A strict-correlation bound on the ground state of three electrons hopping on 8 sites of a triangular lattice

A finite lattice model has three spin-½ electrons, at most two per site. Along two unit vectors at 60°, the sites are A (1,0), B (2,0), C (0,1), D (1,1), E (2,1), F (0,2), G (1,2), H (1,3):

   A B
  C D E
   F G
      H

The Coulomb pair energy 60/r is rounded to w = 60, 35, 30, 23, 20 at squared distances r² = 1, 3, 4, 7, 9. A pair on one site has w = 90. A uniform field, adding 3 per unit of the first coordinate, gives the rounded site energies v = A 3, B 6, C 0, D 3, E 6, F 0, G 3, H 3. With n_i counting the particles on site i, the Hamiltonian is Ĥ = T + Σ v_i n_i + W, where W is the total repulsion and T hops with amplitude −t = −10 along the bonds AB, AC, AD, BD, BE, CD, CF, DE, DF, DG, EG, FG, GH. E₀ is its lowest eigenvalue.

Bounds are rounded outwards (lower ones down, upper ones up). Gaps come from the printed numbers.

The pair energies are
   A  B  C  D  E  F  G  H
A 90 60 60 60 35 35 30 20
B    90 35 60 60 30 35 23
C       90 60 30 60 35 23
D          90 60 60 60 30
E             90 35 60 35
F                90 60 35
G                   90 60
H                      90

Upper bounds. Without hopping, the best configuration (list of occupied sites) is BCH, with repulsion 35 + 23 + 23 = 81 and site energy 9, so E₀ ≤ 90. A trial vector from diagonalizing 224 states of least |S_z| gives E₀ ≤ 45.26, with ⟨n⟩ = A 0.38, B 0.36, C 0.43, D 0.34, E 0.18, F 0.24, G 0.15, H 0.92. Gaps are relative to the 44.74 that hopping gains.

Lower bounds. For any potential u, Ĥ = (T + Σ (v_i + u_i) n_i) + (W − Σ u_i n_i). The first part describes free fermions, and is at least the sum of its lowest filled levels, which are rounded down here. The second is classical, and is at least its minimum over the 112 configurations.
1. Take u = 0. The filled levels sum to −2·33.95 − 10.06 = −77.96. The classical minimum is 81, at BCH. So E₀ ≥ 3.04 (gap 94%).
2. Take u = −v, which leaves bare hopping. The filled levels sum to −2·36.80 − 12.95 = −86.55. The classical minimum is 81 + 9 = 90, at BCH. So E₀ ≥ 3.45 (gap 93%).
3. Take the mean field of the trial occupations, Σ_{j≠i} w_ij ⟨n_j⟩ + 45⟨n_i⟩, rounded and shifted: u = (22, 18, 20, 46, 25, 28, 46, 0). The filled levels sum to −2·4.83 + 1.42 = −8.24. The classical minimum is 105 − 84 = 21, at BCG. So E₀ ≥ 12.76 (gap 73%).
4. Maximize over u, which is Kohn–Sham theory with the strictly correlated functional, and round: u = (7, 5, 8, 35, 12, 15, 24, 0). The filled levels sum to −2·17.74 − 1.47 = −36.95. The classical minimum is 110 − 42 = 68, at ADH (tied with AFH, BCG, BCH, BFH and CEH). So E₀ ≥ 31.05 (gap 32%).

Before u is rounded, mixtures of the free ground states and of the classical minima share one density, A 0.49, B 0.33, C 0.45, D 0.31, E 0.18, F 0.24, G 0.27, H 0.73 (uncertified). The determinant of the filled levels is itself a trial state, with energy at most 54.1. The gap of 14.21 has two sources: the trial vector lies 4.98 above step 4's sum of levels and 9.23 above its classical minimum. Eight of the vector's likeliest configurations are
configuration | repulsion W | Σu | W − Σu above its minimum | probability
BCH | 35 + 23 + 23 = 81 | 13 | 0 | 0.128
ADH | 60 + 20 + 30 = 110 | 42 | 0 | 0.076
CDH | 60 + 23 + 30 = 113 | 43 | 2 | 0.076
AFH | 35 + 20 + 35 = 90 | 22 | 0 | 0.070
BFH | 30 + 23 + 35 = 88 | 20 | 0 | 0.069
CEH | 30 + 23 + 35 = 88 | 20 | 0 | 0.067
ACH | 60 + 20 + 23 = 103 | 15 | 20 | 0.061
BDH | 60 + 23 + 30 = 113 | 40 | 5 | 0.053

Changing the hopping, with u optimized anew and each gap relative to that hopping's gain:
t | E₀ ≥, with u = 0 | E₀ ≥, best u | E₀ ≤ | gap
1 | 77.6 | 88.29 | 89.50 | 242%
3 | 62.6 | 79.29 | 85.15 | 121%
10 | 3.0 | 31.05 | 45.26 | 32%
30 | −169.8 | −132.19 | −111.78 | 10%
100 | −775.4 | −732.75 | −709.92 | 2.9%